He₂³⁺ along a magnetic field of 2.4e10 T

Nuclei of charges 2 and 2 are fixed on the z axis at −0.1 and 0.1, at distances r₁ and r₂ from the electron. In atomic units the nonrelativistic electron has H = ½(p + A)² − 50000 − 2/r₁ − 2/r₂, with A = 50000(−y, x, 0), so B = 100000, and the lowest Landau level is at 0. In the 3D continuum, enclose E, the lowest level with L_z = −2.

Bounds, including those on constants and percentages, are rounded outwards (lower ones down, upper ones up), as are the least and greatest depths. Gaps and percentages come from the printed numbers.

A share 0.0034 of p²/2 holds the united charge's level n = 3 at −(8/9)/0.0034, and lowers the Landau level by 150000(1 − √0.9966) ≈ 255, so E ≥ −517.

The Landau level n costs 100000n. Let Vₙ(z) be the attraction's element between levels 0 and n. A unit charge at the origin has V₀ = √50000·[(3 − 4ζ² + 4ζ⁴)g + 6ζ − 4ζ³]/8, with ζ = √50000·|z| and g = √π exp(ζ²) erfc ζ. That peaks at (3/8)√(50000π) ≤ 148.7, where (Vₙ/V₀)² = 1/12, 3/128 and 5/512 for n = 1, 2, 3, and falls as 1/|z| − 0.00003/|z|³. On n ≥ 1, a computed matrix norm gives 1/r ≤ 0.53n√B, so the attraction uses at most 4·0.53/√100000 ≤ 0.0068 of those levels' cost. Completing the square on them puts E between the lowest levels of the 1D wells V₀ (of all the nuclei) and
  W = V₀ + Y/0.9932,  Y = Σ Vₙχₙ over all n ≥ 1.
Freezing z gives χₙ = Vₙ/(100000n), and Schur's test allows the smoothed χₙ = (100000n + ½p_z²)⁻¹Vₙ. The table's Y is summed from unrounded Vₙ.
z | axial attraction | V₀ | V₁ | V₂ | frozen Y | smoothed Y
0 | 40.0 | 39.9 | 0.0685 | 2.9e-4 | 4.7e-8 | 4.7e-8
0.1 | ∞ | 307 | 85.8 | 46 | 0.089 | 0.073
0.102 | 1010 | 290 | 72.6 | 35 | 0.061 | 0.054
0.104 | 510 | 257 | 51.1 | 20 | 0.029 | 0.029
0.108 | 260 | 194 | 22.9 | 5.8 | 0.0054 | 0.0063
0.116 | 134 | 122 | 5.77 | 0.65 | 3.3e-4 | 3.9e-4
0.14 | 58.3 | 57.4 | 0.506 | 0.012 | 2.6e-6 | 2.7e-6
0.26 | 18.1 | 18.0 | 0.00916 | 1.4e-5 | 8.4e-10 | 8.4e-10

The nodes of u″ = −q²u, q² = 2(depth + ε), count the levels below ε. Take ε = −92.7 with the frozen W's greatest depth in each step, and ε = −54.5 with V₀'s least. Start from u′(0) = 0, by symmetry, and carry q and u′/u unrounded.
z | greatest | q | final u′/u | least | q | final u′/u
0 to 0.05 | 52.9 | 8.92i | 3.74 | 39.8 | 5.42i | 1.44
0.05 to 0.07 | 76.6 | 5.67i | 4.07 | 52.7 | 1.90i | 1.46
0.07 to 0.084 | 125 | 8.04 | 2.99 | 76.3 | 6.60 | 0.836
0.084 to 0.092 | 195 | 14.3 | 1.32 | 123 | 11.7 | −0.262
0.092 to 0.097 | 275 | 19.1 | −0.507 | 194 | 16.7 | −1.66
0.097 to 0.104 | 308 | 20.8 | −3.56 | 256 | 20.1 | −4.56
0.104 to 0.11 | 258 | 18.2 | −5.67 | 169 | 15.1 | −6.10
0.11 to 0.118 | 171 | 12.5 | −7.26 | 111 | 10.6 | −7.37
0.118 to 0.13 | 112 | 6.21 | −8.46 | 73.2 | 6.12 | −8.58
0.13 to 0.17 | 73.5 | 6.20i | −10.4 | 35.7 | 6.13i | −10.7
Beyond 0.17 the depths 35.9 and 0 add a node if u′/u < −10.7 and −10.4. With 0 and 1 nodes in z > 0, −92.7 ≤ E ≤ −54.5.

With fine steps, and χ₁ to χ_N smoothed and used in the trial f(z)(|0⟩ + Σχₙ|n⟩):
N | lower | upper | gap/binding | seconds
0 | −72.2060 | −72.1969 | 0.013% | 0.7
1 | −72.2057 | −72.2003 | 0.0075% | 0.7
3 | −72.2056 | −72.2007 | 0.0068% | 0.7
10 | −72.2056 | −72.2008 | 0.0066% | 0.7
Relative gaps use the electron's binding energy at the best upper bound, 72.2008, or about 1960 eV. The adiabatic approximation, which keeps V₀ alone, has its level between −72.2017 and −72.1969. So the fine steps account for a gap of at most 0.0067%, and that approximation misses at most 0.013% of the binding. The binding energy is overstated 7.2 times by the shared kinetic energy.

The adiabatic state has ⟨V₀⟩ ≈ 88.4 and √⟨z²⟩ ≈ 0.114 (uncertified), and rms distance from the axis √(6/100000) ≈ 0.00775.

At spacing R the nuclei repel with 4/R:
R | E from | to | total from | to
0.05 | −114.682 | −114.674 | −34.682 | −34.674
0.1 | −94.569 | −94.562 | −54.569 | −54.562
0.15 | −81.161 | −81.155 | −54.495 | −54.488
0.2 | −72.206 | −72.200 | −52.206 | −52.200
0.3 | −61.779 | −61.774 | −48.446 | −48.440
0.4 | −56.591 | −56.586 | −46.591 | −46.586
0.8 | −51.254 | −51.249 | −46.254 | −46.249
So the total has a local minimum between R = 0.05 and 0.15. A lone He⁺ with L_z = −2 has its lowest level between −48.646 and −48.641, so at R = 0.1 the ion lies at least 5.91 below that and a distant bare nucleus.